Raising a lower bound for paired electrons, a few operators at a time: one C–N π bond and three lone pairs of the molecule NC=NN with its N1–C–N3–N4 dihedral at 20°

The molecule CH₅N₃ (SMILES NC=NN, with its heavy atoms numbered from the left), turned about its C–N3 bond so that the dihedral N1–C–N3–N4 is 20° (from 7°). Bond lengths in Å: C–N3 1.26. We keep 8 electrons in 7 localized RHF/6-31G orbitals, and freeze the other 24. Filled in the mean field: 1 = sp(N3), 2 = sp(N1), 3 = sp(N4), 4 = π(C–N3). Empty: 5 = π*(C–N3), 6 = outer sp(N3), 7 = outer π(N3–N4). Outer orbitals lie beyond the valence shells.

We keep only the states in which every orbital is empty or holds a pair (seniority zero), so that each orbital is a pseudospin. Let b_p remove the pair from orbital p, and n_p = b_p†b_p. Operators on different orbitals commute, b_p b_p = 0 and b_p b_p† = 1 − n_p. Then H = Σ ε_p n_p + Σ_(p<q) [V_pq n_p n_q + K_pq (b_p†b_q + b_q†b_p)], where ε is the energy of a pair, V the repulsion of two pairs and K the exchange integral. It is defined by these rounded values, in millihartree, and any others are zero.
ε1 = −5682, ε2 = −4156, ε3 = −4658, ε4 = −5421, ε5 = −4599, ε6 = −3071, ε7 = −2902
V12 = 805, V13 = 1180, V14 = 1886, V15 = 1747, V16 = 2235, V17 = 1435, V23 = 721, V24 = 1023, V25 = 1178, V26 = 750, V27 = 759, V34 = 1098, V35 = 1063, V36 = 1080, V37 = 1821, V45 = 1671, V46 = 1680, V47 = 1284, V56 = 1562, V57 = 1218, V67 = 1282
K12 = 2, K13 = 1, K14 = 40, K15 = 37, K16 = 137, K17 = 8, K23 = 1, K24 = 9, K25 = 42, K26 = 1, K27 = 1, K34 = 6, K35 = 22, K36 = 1, K37 = 98, K45 = 148, K46 = 14, K47 = 28, K56 = 11, K57 = 32, K67 = 18

E₀ is the lowest energy of this H for 4 pairs. Leaving out states can only raise the energy, so a lower bound for this H is not one for the whole active space. ⟨H⟩ is linear in the moments, the expectation values of normal-ordered products. As H is real, we can take the state to be real, so that a product and its adjoint have the same moment. Minimizing ⟨H⟩ over all values of the moments that meet a chosen set of necessary conditions is a semidefinite program, and gives a lower bound (the moment or sum-of-squares hierarchy, or bootstrap).

The conditions that we impose are:
- Products of occupations have the moments of some probability distribution over determinants with 4 pairs. Any other moment has the box bounds ±0.5.
- The square O†O has ⟨O†O⟩ ≥ 0 for every real combination O of the operators in a chosen basis, so that their moment matrix ⟨A†B⟩ is positive semidefinite. The basis can hold products of b, b† and n on up to two orbitals. The matrix has a block for each change in the number of pairs: b (with nb), b† (with nb†), b†b (with 1, n and nn), bb and b†b†. A moment enters the program when it first appears in H or in a condition, so a larger basis can bring new unknowns. So we test a candidate on the known part of its matrix, leaving out the operators whose products with it are new moments.

This H is small enough to diagonalize, so we do that first. To make a trial state, we take the main kets of the exact lowest state, and optimize and round their amplitudes. This trial state, which we don't normalize, gives an upper bound. Its kets list the orbitals that hold a pair.
ψ = 200|1 2 3 4⟩ − 35|1 2 3 5⟩ − 12|2 3 4 6⟩ − 9|1 2 4 7⟩ − 5|1 3 4 5⟩ − 5|2 3 4 5⟩ − 2|1 2 4 5⟩ + 2|2 3 5 6⟩ − 2|1 2 3 7⟩ + 2|1 2 5 7⟩
Its energy is U ≈ −13245.093, and its correlation energy, counted from its first ket, is 41. The orbitals hold 1.99, 2.00, 2.00, 1.94, 0.06, 0.01 and 0.00 electrons. By the gap we mean U minus the lower bound, and by a gain or loss a rise or fall of the lower bound. We also use E₀ to judge our progress and decide when to stop.

We start with an empty basis. The bound is then −13861.

At each step we look for single operators or small groups that would rule out the current minimizer, and shortlist them, mainly by cheap estimates that use ψ. We try each candidate by solving again, and keep the one that raises the bound most per operator. Those that we show or work through are picked afterwards: the winner, and a sample that favours large gains and violations. Choices are made before rounding, and ties or very near ties are broken arbitrarily. Gains, losses and computed bounds follow from the rounded gaps, so a very small gain or loss shows as zero. Moments, matrix entries, weights and other diagnostics are each rounded from unrounded values, so they can disagree in the last digits, or show as zero when small. Numbers are computed in floating point unless they are called proved. Proved bounds are rounded outwards, and the windows between them come from the printed numbers, as do percentages. By the minimizer we mean the optimal moments, taken near their analytic centre if they aren't unique.

In tables, O combines the new operators, and perhaps some already in the basis, so that its square has a negative average at the minimizer.

Steps 1 and 2, showing only what we keep:
step | gap | add | O | ⟨O†O⟩ | in ψ | gain
1 | 616 | b1†, b4†, b5† | b1† + b4† + 0.6 b5† | −1.8 | 0.16 | 198
2 | 418 | b6† | b1† + 0.9 b4† + 0.7 b6† | −0.81 | 0.44 | 141

The dual solution is a certificate: it writes ⟨H⟩ as the bound plus nonnegative terms, such as weighted squares. A term's slack is its value in ψ, so the slacks add up to the gap and show where the bound, or ψ, falls short. In a tight certificate, an operator's square can therefore have a large weight only if the operator nearly annihilates ψ. A certificate's split into squares isn't unique, so squares that we quote in different places can come from different splits.

Step 3. The gap is 277.4. We try 25 candidates, and show 13.
Terms with most slack, taking at most one from each block: 196(0.5 + ⟨b3†b7⟩) has 89; 84(0.5 + ⟨b2†b5⟩) has 40.
(a) The minimizer has ⟨b1†b2⟩ = −0.5 (0.00 in ψ; coefficient 4 in ⟨H⟩, counting every term with this moment), ⟨n1⟩ = 0.99 and ⟨n2⟩ = 1. For O = b1† + b2†,
⟨O†O⟩ = [1 − ⟨n1⟩] + [1 − ⟨n2⟩] + 2⟨b1†b2⟩ = 0.01 + 0.00 − 1.00 = −0.99, against 0.01 in ψ.
Adding b2† would constrain ⟨b2†b5⟩, ⟨b2†b4⟩, ⟨b1†b2⟩ and ⟨b2†b6⟩, whose box-bound terms have slack 40 + 9 + 2 + 1 = 52. It gains 52.9.
(b) The minimizer has ⟨b5†b7⟩ = −0.5 (0.00 in ψ; coefficient 64 in ⟨H⟩), ⟨b3†b5⟩ = −0.5 (−0.01 in ψ; coefficient 44 in ⟨H⟩), ⟨b3†b7⟩ = −0.5 (−0.05 in ψ; coefficient 196 in ⟨H⟩), ⟨n3⟩ = 1, ⟨n5⟩ = 0.04 and ⟨n7⟩ = 0. For O = b5 + b7 + 0.6 b3,
⟨O†O⟩ = ⟨n5⟩ + ⟨n7⟩ + 0.36⟨n3⟩ + 2⟨b5†b7⟩ + 1.2⟨b3†b5⟩ + 1.2⟨b3†b7⟩ = 0.04 + 0.00 + 0.36 − 1.00 − 0.60 − 0.60 = −1.80, against 0.33 in ψ.
Adding b3, b5 and b7 would constrain ⟨b3†b7⟩, ⟨b5†b7⟩ and ⟨b3†b5⟩, whose box-bound terms have slack 89 + 32 + 22 = 143. They gain 137.8.
(c) The minimizer has ⟨n1n2⟩ = 0.99. For O = b1† + n1b2†,
⟨O†O⟩ = [1 − ⟨n1⟩] + [⟨n1⟩ − ⟨n1n2⟩] + 2⟨b1†b2⟩ = 0.01 + 0.00 − 1.00 = −0.99, against 0.01 in ψ.
Adding n1b2† would bring in the new moments ⟨n1b2†b4⟩, ⟨n1b2†b5⟩ and ⟨n1b2†b6⟩, and constrain ⟨b1†b2⟩, whose box-bound term has slack 2. It gains 2.0. The new minimizer satisfies this square mainly by moving ⟨b1†b2⟩ from −0.5 to 0.
Gains from other candidates: n3 and b3†b7 → 93.5; b7†b3 and n7 → 92.1; b3 and b7 → 92.0; b3† → 29.7; b7† → 41.6; n1b7† → 6.8; n5b2† → 40.8; n3b7† and n7b3† → 93.5; n6b5† → 4.9; n5b7† → 18.5.
We keep b2†. To see why b2† and b5† go together, note that b2†|1 3 4 5⟩ = b5†|1 2 3 4⟩. These kets have amplitudes −5 and 200 in ψ, so they cancel in b2† + 0.025 b5†. Its square averages to 0.0000034 in ψ, against 0.00060 for b2† alone. The new certificate has b2† in the square of b2† + 0.03 b5† + …, with weight 1517, and its cross terms with b2† supply all of the coefficient 84 of ⟨b2†b5⟩ in ⟨H⟩.

Step 4. The gap is 224.5. We try 23 candidates, and show 12.
(a) The minimizer has ⟨b3†b7⟩ = −0.5 (−0.05 in ψ; coefficient 196 in ⟨H⟩), ⟨n3⟩ = 1, ⟨n7⟩ = 0 and ⟨n3n7⟩ = 0. For O = b3†b7 + 0.4 n3,
⟨O†O⟩ = [⟨n7⟩ − ⟨n3n7⟩] + 0.16⟨n3⟩ + 0.8⟨b3†b7⟩ = 0.00 + 0.16 − 0.40 = −0.24, against 0.13 in ψ.
Adding n3 and b3†b7 would constrain ⟨b3†b7⟩, whose box-bound term has slack 89. They gain 93.6.
(b) The minimizer has ⟨b2†b7⟩ = −0.5 (0.00 in ψ; coefficient 2 in ⟨H⟩), ⟨n2⟩ = 1.00 and ⟨n2n7⟩ = 0. For O = b2† + 0.4 n2b7†,
⟨O†O⟩ = [1 − ⟨n2⟩] + 0.16[⟨n2⟩ − ⟨n2n7⟩] + 0.8⟨b2†b7⟩ = 0.00 + 0.16 − 0.40 = −0.24, against 0.16 in ψ.
Adding n2b7† would bring in 4 new moments, and constrain ⟨b2†b7⟩, whose box-bound term has slack 1. It gains 1.0. The new minimizer satisfies this square mainly by moving ⟨b2†b7⟩ from −0.5 to −0.01.
(c) The minimizer has ⟨b2†b3⟩ = −0.5 (0.00 in ψ; coefficient 2 in ⟨H⟩). For O = b2† + b3†,
⟨O†O⟩ = [1 − ⟨n2⟩] + [1 − ⟨n3⟩] + 2⟨b2†b3⟩ = 0.00 + 0.00 − 1.00 = −1.00, against less than 0.01 in ψ.
Adding b3† would constrain ⟨b3†b5⟩, ⟨b3†b4⟩, ⟨b1†b3⟩, ⟨b2†b3⟩ and ⟨b3†b6⟩, whose box-bound terms have slack 22 + 6 + 1 + 1 + 1 = 31. It gains 30.8.
Gains from other candidates: b7†b3 and n7 → 91.7; b3, b5 and b7 → 137.3; b3 and b7 → 91.6; b5, b6 and b7 → 55.0; b7† → 42.7; n1b3† → 1.0; n3b7† and n7b3† → 93.6; n5b6† → 3.0; n6b5† → 5.0.
We keep n3 and b3†b7. Note that b3†b7|1 2 4 7⟩ = n3|1 2 3 4⟩. These kets have amplitudes −9 and 200 in ψ, so they cancel in b3†b7 + 0.045 n3. Its square averages to 0.000014 in ψ, against 0.0020 for b3†b7 alone. The new certificate has n3 in the square of b3†b7 + 0.05 n3, with weight 2139, and its cross terms with n3 supply all of the coefficient 196 of ⟨b3†b7⟩ in ⟨H⟩.

Step 5. The gap is 130.9. We try 29 candidates, and show 9.
Slack in each block or other part of the certificate, leaving out any that rounds to zero: box bounds 122, determinants 5, b† 4.
(a) The minimizer has ⟨b2†b3⟩ = −0.5 (0.00 in ψ; coefficient 2 in ⟨H⟩), ⟨n2⟩ = 1.00 and ⟨n3⟩ = 1.00. For O = b2† + b3†,
⟨O†O⟩ = [1 − ⟨n2⟩] + [1 − ⟨n3⟩] + 2⟨b2†b3⟩ = 0.00 + 0.00 − 1.00 = −1.00, against less than 0.01 in ψ.
Adding b3† would constrain ⟨b3†b5⟩, ⟨b3†b4⟩, ⟨b1†b3⟩, ⟨b2†b3⟩ and ⟨b3†b6⟩, whose box-bound terms have slack 22 + 6 + 1 + 1 + 1 = 31. It gains 28.9.
(b) The minimizer has ⟨b5†b7⟩ = −0.5 (0.00 in ψ; coefficient 64 in ⟨H⟩), ⟨b4†b7⟩ = −0.5 (−0.01 in ψ; coefficient 56 in ⟨H⟩), ⟨n4⟩ = 0.97, ⟨n5⟩ = 0.04, ⟨n7⟩ = 0.00 and ⟨b4†b5⟩ = −0.16. For O = b7 + 0.9 b5 + 0.4 b4,
⟨O†O⟩ = ⟨n7⟩ + 0.81⟨n5⟩ + 0.16⟨n4⟩ + 1.8⟨b5†b7⟩ + 0.8⟨b4†b7⟩ + 0.72⟨b4†b5⟩ = 0.00 + 0.03 + 0.16 − 0.90 − 0.40 − 0.12 = −1.23, against 0.06 in ψ.
Adding b4, b5 and b7 would constrain ⟨b5†b7⟩ and ⟨b4†b7⟩, whose box-bound terms have slack 32 + 27 = 59. They gain 57.7.
(c) The minimizer has ⟨b1†b7⟩ = −0.5 (0.00 in ψ; coefficient 16 in ⟨H⟩), ⟨b2†b7⟩ = −0.5 (0.00 in ψ; coefficient 2 in ⟨H⟩), ⟨n1⟩ = 0.99 and ⟨b1†b2⟩ = 0.00. For O = b1† + b2† + 0.7 b7†,
⟨O†O⟩ = [1 − ⟨n1⟩] + [1 − ⟨n2⟩] + 0.49[1 − ⟨n7⟩] + 2⟨b1†b2⟩ + 1.4⟨b1†b7⟩ + 1.4⟨b2†b7⟩ = 0.01 + 0.00 + 0.49 + 0.00 − 0.70 − 0.70 = −0.90, against 0.49 in ψ.
Adding b7† would constrain ⟨b5†b7⟩, ⟨b4†b7⟩, ⟨b6†b7⟩, ⟨b1†b7⟩ and ⟨b2†b7⟩, whose box-bound terms have slack 32 + 27 + 18 + 8 + 1 = 86. It gains 42.6.
Gains from other candidates: n5 and b5†b7 → 31.6; b7†b5 and n7 → 31.4; n1b3† → 1.0; n2b7† → 0.9; n4b7† → 21.8; n5b7† → 18.7.
We keep b7†.

Step 6. The gap is 88.3. We try 29 candidates.
Slack by part: box bounds 64, determinants 5, b† 19.
Terms with most slack: 44(0.5 + ⟨b5†b7⟩) has 22; 44(0.5 + ⟨b3†b5⟩) has 22.
The off-diagonal moments that lower the minimizer's energy most, relative to ψ, are ⟨b5†b7⟩ = −0.5 (0.00 in ψ; coefficient 64 in ⟨H⟩), ⟨b3†b5⟩ = −0.5 (−0.01 in ψ; coefficient 44 in ⟨H⟩) and ⟨b6†b7⟩ = −0.5 (0.00 in ψ; coefficient 36 in ⟨H⟩).
As a check, we then solve for each operator not yet in block b†, with these gains: b3† → 31.8; n1b2† → 0.0; n2b1† → 0.0; n1b3† → 1.0; n3b1† → 0.0; n1b4† → 0.0; n4b1† → 0.0; n1b5† → 0.0; n5b1† → 0.0; n1b6† → 0.1; n6b1† → 5.9; n1b7† → 0.0; n7b1† → 0.3; n2b3† → 1.0; n3b2† → 0.0; n2b4† → 0.0; n4b2† → 0.0; n2b5† → 0.0; n5b2† → 0.0; n2b6† → 0.0; n6b2† → 0.1; n2b7† → 0.0; n7b2† → 0.0; n3b4† → 0.0; n4b3† → 5.9; n3b5† → 0.0; n5b3† → 19.8; n3b6† → 0.0; n6b3† → 1.0; n3b7† → 0.0; n7b3† → 0.0; n4b5† → 0.0; n5b4† → 0.0; n4b6† → 0.0; n6b4† → 3.4; n4b7† → 0.0; n7b4† → 0.3; n5b6† → 2.9; n6b5† → 4.7; n5b7† → 15.9; n7b5† → 24.2; n6b7† → 16.3; n7b6† → 14.9.
The best of these is also the best of our candidates. We keep b3†. Note that b3†|1 2 4 7⟩ = b7†|1 2 3 4⟩. These kets have amplitudes −9 and 200 in ψ, so they cancel in b3† + 0.045 b7†. Its square averages to 0.00011 in ψ, against 0.0021 for b3† alone. The new certificate has b3† in the square of b3† + 0.05 b7† + 0.013 b5† + …, with weight 1690, and its cross terms with b3† supply all of the coefficient 44 of ⟨b3†b5⟩ in ⟨H⟩.

Step 7. The gap is 56.5. We try 20 candidates, and show 7.
Terms with most slack: 42(0.5 + ⟨b5†b7⟩) has 21; the square of b1† + 0.37 b4† + 0.29 b6† + 0.26 b5† + … with weight 150 has 17; 24(0.5 + ⟨b6†b7⟩) has 12.
(a) The minimizer has ⟨b6†b7⟩ = −0.5 (0.00 in ψ; coefficient 36 in ⟨H⟩), ⟨n6⟩ = 0, ⟨n7⟩ = 0.00 and ⟨n6n7⟩ = 0. For O = n6b7† + n7b6†,
⟨O†O⟩ = [⟨n6⟩ − ⟨n6n7⟩] + [⟨n7⟩ − ⟨n6n7⟩] + 2⟨b6†b7⟩ = 0.00 + 0.00 − 1.00 = −1.00, against 0.01 in ψ.
Adding n6b7† and n7b6† would bring in 10 new moments, and constrain ⟨b6†b7⟩, whose box-bound term has slack 12. They gain 16.5, and separately they gain 16.2 and 15.0.
(b) The minimizer has ⟨b5†b7⟩ = −0.5 (0.00 in ψ; coefficient 64 in ⟨H⟩), ⟨n5⟩ = 0.03 and ⟨n5n7⟩ = 0.00. For O = n5 + b5†b7,
⟨O†O⟩ = ⟨n5⟩ + [⟨n7⟩ − ⟨n5n7⟩] + 2⟨b5†b7⟩ = 0.03 + 0.00 − 1.00 = −0.97, against 0.04 in ψ.
Adding n5 and b5†b7 would bring in the new moments ⟨n3b5†b7⟩, ⟨n5b3†b7⟩ and ⟨n7b3†b5⟩, and constrain ⟨b5†b7⟩, whose box-bound term has slack 21. They gain 25.4, though neither helps alone.
Gains from other candidates: b7†b5 and n7 → 25.2; b5, b6 and b7 → 46.8; b5 and b7 → 25.2; n7b5† → 23.3; n7b6† → 15.0.
We keep n7b5†. The new certificate has n7b5† in the square of n7b5† + 0.05 b7†, with weight 472, and its cross terms with n7b5† supply 51 of the coefficient 64 of ⟨b5†b7⟩ in ⟨H⟩.

Step 8. The gap is 33.2. We try 21 candidates, and show 9.
Terms with most slack: 33(0.5 + ⟨b6†b7⟩) has 17; 10(0.5 + ⟨b5†b6⟩) has 5.
(a) The minimizer has ⟨b6†b7⟩ = −0.5 (0.00 in ψ; coefficient 36 in ⟨H⟩), ⟨n6⟩ = 0 and ⟨n6n7⟩ = 0. For O = n6b7† + 0.4 b6†,
⟨O†O⟩ = [⟨n6⟩ − ⟨n6n7⟩] + 0.16[1 − ⟨n6⟩] + 0.8⟨b6†b7⟩ = 0.00 + 0.16 − 0.40 = −0.24, against 0.16 in ψ.
Adding n6b7† would bring in 5 new moments, and constrain ⟨b6†b7⟩, whose box-bound term has slack 16.7. It gains 16.5.
(b) The minimizer has ⟨b5†b6⟩ = −0.5 (0.00 in ψ; coefficient 22 in ⟨H⟩), ⟨n5⟩ = 0.04 and ⟨n5n6⟩ = 0. For O = n5b6† + n6b5†,
⟨O†O⟩ = [⟨n5⟩ − ⟨n5n6⟩] + [⟨n6⟩ − ⟨n5n6⟩] + 2⟨b5†b6⟩ = 0.04 + 0.00 − 1.00 = −0.96, against 0.04 in ψ.
Adding n5b6† and n6b5† would bring in 10 new moments, and constrain ⟨b5†b6⟩, whose box-bound term has slack 5.0. They gain 5.1, and separately they gain 3.3 and 5.0.
Gains from other candidates: n6 and b6†b7 → 16.7; b7†b6 and n7 → 16.7; b6 and b7 → 16.7; n5b6† → 3.3; n5b7† → 2.1; n6b7† and n7b6† → 16.7; n7b6† → 14.8.
We keep n6b7†.

Step 9. The gap is 16.68. We try 19 candidates, and show 6.
Slack by part: box bounds 4.8, determinants 0.6, b† 11.3.
Off the diagonal, the energy is lowered most by ⟨b1†b6⟩ = −0.11 (−0.06 in ψ; coefficient 274 in ⟨H⟩), ⟨b5†b6⟩ = −0.5 (0.00 in ψ; coefficient 22 in ⟨H⟩), ⟨b5†b7⟩ = −0.05 (0.00 in ψ; coefficient 64 in ⟨H⟩) and ⟨b3†b7⟩ = −0.054 (−0.045 in ψ; coefficient 196 in ⟨H⟩).
add | O | ⟨O†O⟩ | in ψ | gain
b7†b5, b7†b6 | b7†b5 + b7†b6 | −1.0 | 0.04 | 4.79
b5, b6 | b5 + b6 | −1.0 | 0.04 | 4.83
n6b1† | n6b1† + 0.1 b6† | −0.011 | 0.0016 | 4.96
n6b4† | n6b4† − 0.1 b6† | −0.0055 | 0.010 | 2.81
n5b6†, n6b5† | n5b6† + n6b5† | −1.0 | 0.04 | 4.87
n6b5† | n6b5† + 0.4 b6† | −0.24 | 0.16 | 4.85
We keep n6b1†. Note that n6b1†|2 3 4 6⟩ = b6†|1 2 3 4⟩. These kets have amplitudes −12 and 200 in ψ, so they cancel in n6b1† + 0.06 b6†. Its square averages to 0.000013 in ψ, against 0.0036 for n6b1† alone. The new certificate has n6b1† in the square of n6b1† − 0.39 n6b7† + 0.04 b6†, with weight 870, and its cross terms with n6b1† supply 68 of the coefficient 274 of ⟨b1†b6⟩ in ⟨H⟩.

Step 10. The gap is 11.72. We try 20 candidates, and show 9.
Terms with most slack: 12(0.5 + ⟨b5†b6⟩) has 5.8; the square of n7b5† + 0.88 b1† + 0.67 b4† + 0.5 b3† + … with weight 273 has 3.2.
Off the diagonal, the energy is lowered most by ⟨b5†b6⟩ = −0.5 (0.00 in ψ; coefficient 22 in ⟨H⟩), ⟨b5†b7⟩ = −0.05 (0.00 in ψ; coefficient 64 in ⟨H⟩) and ⟨b6†b7⟩ = −0.05 (0.00 in ψ; coefficient 36 in ⟨H⟩).
add | O | ⟨O†O⟩ | in ψ | gain
1, b6†b5, n6 | b6†b5 + 0.9 n6 + 0.3 | −1.1 | 0.13 | 5.69
n5, b5†b6 | n5 + b5†b6 | −1.0 | 0.04 | 5.70
b7†b5, b7†b6 | b7†b5 + b7†b6 | −1.0 | 0.04 | 5.64
b5, b6 | b5 + b6 | −1.0 | 0.04 | 5.68
n5b6† | n5b6† + 0.4 b5† | −0.22 | 0.19 | 3.95
n5b6†, n6b5† | n5b6† + n6b5† | −1.0 | 0.04 | 5.73
n6b5† | n6b5† + 0.4 b6† | −0.24 | 0.16 | 5.67
n5b7† | n7b5† + 0.8 n5b7† | −0.065 | 0.025 | 2.12
n7b6† | n6b7† + n7b6† | −0.10 | 0.006 | 1.29
We keep n6b5†.

If a square averages to −v at the minimizer, forcing it up to zero should raise the bound by about kv²/2, where k is its stiffness. A new operator often gains more than that, since it allows other squares too. One extra solve gives the stiffness of every square: 1/k = gᵀ(∇²Φ)⁻¹g, where g is the gradient of that average with respect to the independent moments, and Φ = −μ Σ log det is the interior-point solver's barrier, summed over the blocks and scalar inequalities, at the central path's point with μ = gap/200. These estimates can be a poor guide, so we leave them out at steps where box bounds account for much of the gap, and out of a step's table, or its set of worked examples, if that has an estimate far above the gap.

Step 11. The gap is 6.05. We try 22 candidates, and show 10.
Slack by part: determinants 0.3, b† 5.8.
Terms with most slack: the square of n7b5† + 0.58 b4† + 0.45 b3† + 0.22 b1† + … with weight 362 has 3.0.
(a) The minimizer has ⟨b5†b7⟩ = −0.053 (0.00 in ψ; coefficient 64 in ⟨H⟩), ⟨n5⟩ = 0.03, ⟨n7⟩ = 0.003 and ⟨n5n7⟩ = 0. For O = n7b5† + 0.8 n5b7†,
⟨O†O⟩ = [⟨n7⟩ − ⟨n5n7⟩] + 0.64[⟨n5⟩ − ⟨n5n7⟩] + 1.6⟨b5†b7⟩ = 0.003 + 0.019 − 0.085 = −0.063, against 0.025 in ψ.
Adding n5b7† would bring in 6 new moments, and give the enlarged matrix the lowest eigenvalue −0.039, whose eigenvector's square has stiffness 3400, which suggests a gain of 2.6. It gains 1.94.
(b) The minimizer has ⟨b6†b7⟩ = −0.064 (0.00 in ψ; coefficient 36 in ⟨H⟩), ⟨n6⟩ = 0.00 and ⟨n6n7⟩ = 0. For O = n6b7† + n7b6†,
⟨O†O⟩ = [⟨n6⟩ − ⟨n6n7⟩] + [⟨n7⟩ − ⟨n6n7⟩] + 2⟨b6†b7⟩ = 0.000 + 0.003 − 0.128 = −0.125, against 0.006 in ψ.
Adding n7b6† would bring in 4 new moments, and give eigenvalue −0.066 and stiffness 1900, so we expect 4.1. It gains 1.50.
(c) The minimizer has ⟨n6b1†b7⟩ = 0.004 (0.000 in ψ; coefficient 0 in ⟨H⟩). For A = n7b1† and B = n6b7†,
⟨A†A⟩ = ⟨n7⟩ − ⟨n1n7⟩ = 0
⟨A†B⟩ = ⟨n6b1†b7⟩ = 0.0044, ⟨B†B⟩ = ⟨n6⟩ − ⟨n6n7⟩ = 0.005
So O = A − 0.6B has ⟨O†O⟩ = −0.0035, against 0.0013 in ψ.
Adding n7b1† would bring in 4 new moments, and give eigenvalue −0.0038 and stiffness 190000, so we expect 1.4. It gains 1.08.
Gains from other candidates: n6 and b6†b7 → 1.50; b7†b4, b7†b5 and n7 → 2.33; b7†b6 and n7 → 1.50; b4, b5 and b7 → 2.31; b6 and b7 → 1.50; n1b7† → 0.77; n5b6† → 0.06.
We keep n5b7†. The new certificate has n5b7† in the square of n7b5† − 0.52 n6b7† + 0.19 n5b7† + 0.17 n6b5† + …, with weight 136, and its cross terms with n5b7† supply 51 of the coefficient 64 of ⟨b5†b7⟩ in ⟨H⟩.

Step 12. The gap is 4.11. We try 21 candidates, and show 8.
Slack by part: determinants 0.21, b†b 0.01, b† 3.89.
Terms with most slack: the square of n6b7† + 0.67 n6b1† + 0.56 b4† + 0.35 n6b5† + … with weight 200 has 2.6.
Off the diagonal, the energy is lowered most by ⟨b6†b7⟩ = −0.07 (0.00 in ψ; coefficient 36 in ⟨H⟩), ⟨b1†b6⟩ = −0.068 (−0.059 in ψ; coefficient 274 in ⟨H⟩) and ⟨b4†b7⟩ = −0.031 (−0.010 in ψ; coefficient 56 in ⟨H⟩).
add | lowest eigenvector of the enlarged matrix | eigenvalue −v | eigenvector's square in ψ | k | kv²/2 | gain
b6†b5, n6, b6†b7 | 0.7 n6 + 0.6 b6†b7 + 0.3 b6†b5 | −0.074 | 0.0072 | 2600 | 7.1 | 2.40
n6, b6†b7 | 0.7 b6†b7 + 0.7 n6 | −0.062 | 0.0028 | 3000 | 5.8 | 1.68
b7†b6, n7 | 0.7 n7 + 0.7 b7†b6 | −0.062 | 0.0028 | 3000 | 5.8 | 1.67
b5, b6, b7 | 0.7 b6 + 0.6 b7 + 0.3 b5 | −0.073 | 0.0070 | 2800 | 7.5 | 2.39
b6, b7 | 0.7 b7 + 0.7 b6 | −0.062 | 0.0028 | 3000 | 5.8 | 1.67
n7b1† | 0.7 n7b1† − 0.5 n6b7† + 0.2 n6b1† + 0.2 b1† + … | −0.0042 | 0.0021 | 140000 | 1.2 | 0.88
n5b6† | 0.6 n5b6† + 0.6 n6b5† + 0.4 n7b5† + 0.3 n6b7† + … | −0.038 | 0.020 | 200 | 0.14 | 0.25
n7b6† | 0.7 n7b6† + 0.6 n6b7† + 0.2 n7b5† + 0.2 n6b5† + … | −0.076 | 0.0091 | 1100 | 3.2 | 1.69
We keep n7b6†. The new certificate has n7b6† in the square of n7b6† + 0.73 n6b7† + …, with weight 23, and its cross terms with n7b6† supply 33 of the coefficient 36 of ⟨b6†b7⟩ in ⟨H⟩.

Step 13. The gap is 2.422. We try 20 candidates, and show 9.
Slack by part: determinants 0.18, b†b 0.01, b† 2.23.
(a) The minimizer has ⟨b5†b6⟩ = −0.057 (0.00 in ψ; coefficient 22 in ⟨H⟩), ⟨n5⟩ = 0.03, ⟨n6⟩ = 0.004 and ⟨n5n6⟩ = 0.001. For O = b5†b6 + 0.8 n5,
⟨O†O⟩ = [⟨n6⟩ − ⟨n5n6⟩] + 0.64⟨n5⟩ + 1.6⟨b5†b6⟩ = 0.003 + 0.019 − 0.091 = −0.069, against 0.026 in ψ.
Adding n5 and b5†b6 would bring in the new moments ⟨n3b5†b6⟩ and ⟨b3†b6†b5b7⟩, and give eigenvalue −0.041 and stiffness 1900, so we expect 1.6. They gain 0.584, and separately they gain 0.000 and 0.000.
(b) For O = n6b5† + 0.8 n5b6†,
⟨O†O⟩ = [⟨n6⟩ − ⟨n5n6⟩] + 0.64[⟨n5⟩ − ⟨n5n6⟩] + 1.6⟨b5†b6⟩ = 0.003 + 0.019 − 0.091 = −0.069, against 0.026 in ψ.
Adding n5b6† would bring in 4 new moments, and give eigenvalue −0.043 and stiffness 1700, so we expect 1.6. It gains 0.596.
(c) The minimizer has ⟨n6b1†b5⟩ = 0.004 (0.000 in ψ; coefficient 0 in ⟨H⟩). For A = n6b5†, B = n6b1†, C = b5† and D = n1b5†,
⟨A†A⟩ = ⟨n6⟩ − ⟨n5n6⟩ = 0.0033
⟨A†B⟩ = ⟨n6b1†b5⟩ = 0.0036, ⟨B†B⟩ = ⟨n6⟩ − ⟨n1n6⟩ = 0.0040
⟨A†C⟩ = ⟨n6⟩ − ⟨n5n6⟩ = 0.0033, ⟨B†C⟩ = ⟨n6b1†b5⟩ = 0.0036, ⟨C†C⟩ = 1 − ⟨n5⟩ = 0.9670
⟨A†D⟩ = ⟨n1n6⟩ − ⟨n1n5n6⟩ = 0, ⟨B†D⟩ = ⟨n6b1†b5⟩ = 0.0036, ⟨C†D⟩ = ⟨n1⟩ − ⟨n1n5⟩ = 0.9637, ⟨D†D⟩ = ⟨n1⟩ − ⟨n1n5⟩ = 0.9637
So O = A − 0.7B − 0.6C + 0.6D has ⟨O†O⟩ = −0.0026, against 0.0023 in ψ.
Adding n1b5† would bring in 7 new moments, and give eigenvalue −0.0013 and stiffness 840000, so we expect 0.71. It gains 0.661.
Gains from other candidates: b6†b5 and n6 → 0.566; b7†b4, b7†b5 and b7†b6 → 0.700; b4, b5 and b6 → 0.698; b5 and b6 → 0.564; n5b4† → 0.565; n7b4† → 0.085.
We keep n1b5†. Note that n1b5†|1 2 3 4⟩ = b5†|1 2 3 4⟩. So this ket of ψ is annihilated by n1b5† − b5†. Its square averages to 0.003 in ψ, against 1.0 for n1b5† alone. The new certificate has n1b5† in the square of n1b5† + 0.99 n6b5† − 0.98 b5† − 0.8 n6b1† + …, with weight 1519.

Step 14. The gap is 1.761. We try 23 candidates, and show 10.
Slack by part: determinants 0.24, b†b 0.01, b† 1.51.
Terms with most slack: the square of b4† + 0.4 b1† + 0.35 n1b5† + 0.33 n6b5† + … with weight 646 has 0.77.
(a) The minimizer has ⟨n5⟩ = 0.0333 (0.0310 in ψ) and ⟨b4†b7⟩ = −0.032 (−0.010 in ψ; coefficient 56 in ⟨H⟩). For A = b4†b5† and B = b5†b7†,
⟨A†A⟩ = 1 − ⟨n4⟩ − ⟨n5⟩ + ⟨n4n5⟩ = 0
⟨A†B⟩ = ⟨b4†b7⟩ − ⟨n5b4†b7⟩ = −0.032, ⟨B†B⟩ = 1 − ⟨n5⟩ − ⟨n7⟩ + ⟨n5n7⟩ = 0.96
So O = A + 0.03B has ⟨O†O⟩ = −0.0011, against 0.00039 in ψ.
Adding b4†b5† and b5†b7† would give eigenvalue −0.0011 and stiffness 380000, so we expect 0.23. They gain 0.441.
(b) The minimizer has ⟨n5⟩ = 0.0333 (0.0310 in ψ) and ⟨b4†b7⟩ = −0.032 (−0.010 in ψ; coefficient 56 in ⟨H⟩). For A = b4†, B = n5b4† and C = b7†,
⟨A†A⟩ = 1 − ⟨n4⟩ = 0.0317
⟨A†B⟩ = ⟨n5⟩ − ⟨n4n5⟩ = 0.03168, ⟨B†B⟩ = ⟨n5⟩ − ⟨n4n5⟩ = 0.0317
⟨A†C⟩ = ⟨b4†b7⟩ = −0.032, ⟨B†C⟩ = ⟨n5b4†b7⟩ = 0.000, ⟨C†C⟩ = 1 − ⟨n7⟩ = 1.00
So O = A − B + 0.03C has ⟨O†O⟩ = −0.0010, against 0.00042 in ψ.
Adding n5b4† would bring in 7 new moments, and give eigenvalue −0.00064 and stiffness 1000000, so we expect 0.20. It gains 0.441.
(c) The minimizer has ⟨n1b5†b7⟩ = −0.008 (0.002 in ψ; coefficient 0 in ⟨H⟩), ⟨b4†b7⟩ = −0.032 (−0.010 in ψ; coefficient 56 in ⟨H⟩), ⟨n4⟩ = 0.97, ⟨n7⟩ = 0.002, ⟨n1n5⟩ = 0.032, ⟨n4n5⟩ = 0.00, ⟨n5n7⟩ = 0, ⟨n1b4†b5⟩ = −0.171 and ⟨n5b4†b7⟩ = 0.000. For O = b5†b7 + n1n5 + 0.2 b5†b4,
⟨O†O⟩ = [⟨n7⟩ − ⟨n5n7⟩] + ⟨n1n5⟩ + 0.04[⟨n4⟩ − ⟨n4n5⟩] + 2⟨n1b5†b7⟩ + 0.4[⟨b4†b7⟩ − ⟨n5b4†b7⟩] + 0.4⟨n1b4†b5⟩ = 0.002 + 0.032 + 0.039 − 0.016 − 0.013 − 0.068 = −0.024, against 0.0039 in ψ.
Adding b5†b4, b5†b7 and n1n5 would bring in 4 new moments, and give eigenvalue −0.012 and stiffness 17000, so we expect 1.2. They gain 0.464, though none of them helps alone.
Gains from other candidates: b5†b4, n5 and b5†b7 → 0.538; b4, b5 and b7 → 0.504; b4, b7 and n1b5 → 0.453; n1b2† → 0.091; n1b6† → 0.007; n5b2† and n6b2† → 0.091; n6b3† → 0.014.
We keep n5b4†. The new certificate has n5b4† in the square of b4† − n5b4† + …, with weight 1107.

Steps 15 to 18, showing only what we keep:
step | gap | add | O | ⟨O†O⟩ | in ψ | gain
15 | 1.320 | n5b6† | n5b4† + n6b5† + 0.7 n5b6† + 0.2 n1b5† | −0.024 | 0.020 | 0.242
16 | 1.078 | b7†b4, b7†b5, n7 | b7†b5 + n7 + 0.2 b7†b4 | −0.017 | 0.0044 | 0.358
17 | 0.720 | n5b1† | b1† − n5b1† + n6b1† + 0.1 b6† | −0.0022 | 0.00047 | 0.126
18 | 0.594 | n7b1† | b1† + n6b1† − n7b1† + 0.1 b6† | −0.0033 | 0.0010 | 0.066

With 23 operators added, the bound is −13245.621 and the gap is 0.528. We stop here to keep the program small.

Gains from completing one block: b†b → 0.390; b → 0.390; b† → 0.165; bb → 0.048; b†b† → 0.132.
Putting every allowed operator into the basis would leave a gap of 0.138.

To see which of the first 17 choices still matter, we take each out of the final basis in turn:
operators | gain when added | loss if removed now
b1†, b4†, b5† | 198 | 142.7
b6† | 141 | 144.6
b2† | 52.9 | 55.0
n3, b3†b7 | 93.6 | 1.235
b7† | 42.6 | 12.98
b3† | 31.8 | 30.8
n7b5† | 23.3 | 0.528
n6b7† | 16.5 | 1.582
n6b1† | 4.96 | 0.238
n6b5† | 5.67 | 1.877
n5b7† | 1.94 | 0.419
n7b6† | 1.69 | 1.164
n1b5† | 0.661 | 0.090
n5b4† | 0.441 | 0.492
n5b6† | 0.242 | 0.256
b7†b4, b7†b5, n7 | 0.358 | 0.432
n5b1† | 0.126 | 0.126

The sum-of-squares certificate for the conditions that we chose, rounded to rational numbers and verified in exact arithmetic, proves E₀ ≥ −13245.622. These are some of its main squares:
weight | operator | slack
3111 | n5b4† − 0.74 b4† + 0.05 b5† + 0.03 n5b1† + … | 0.05
2817 | b1† − 0.73 n5b1† − 0.36 n6b1† + 0.12 n1b5† + … | 0.03
1654 | b3† + 0.04 b7† + … | 0.04
1082 | n6b1† + 0.07 n6b5† + 0.06 b6† + 0.04 n7b1† + … | 0.06
917 | n5b1† + 0.1 b5† − 0.07 n1b5† + 0.06 n5b6† + … | 0.04
29 | b7†b5 + 0.92 n7 + 0.19 b7†b4 | 0.11

With the trial state, we have proved −13245.622 ≤ E₀ ≤ −13245.093, a window of 0.529, or 1.3% of ψ's correlation energy. Our earlier diagonalization gave E₀ ≈ −13245.231, so the lower bound is off by 0.391 and the upper by 0.138.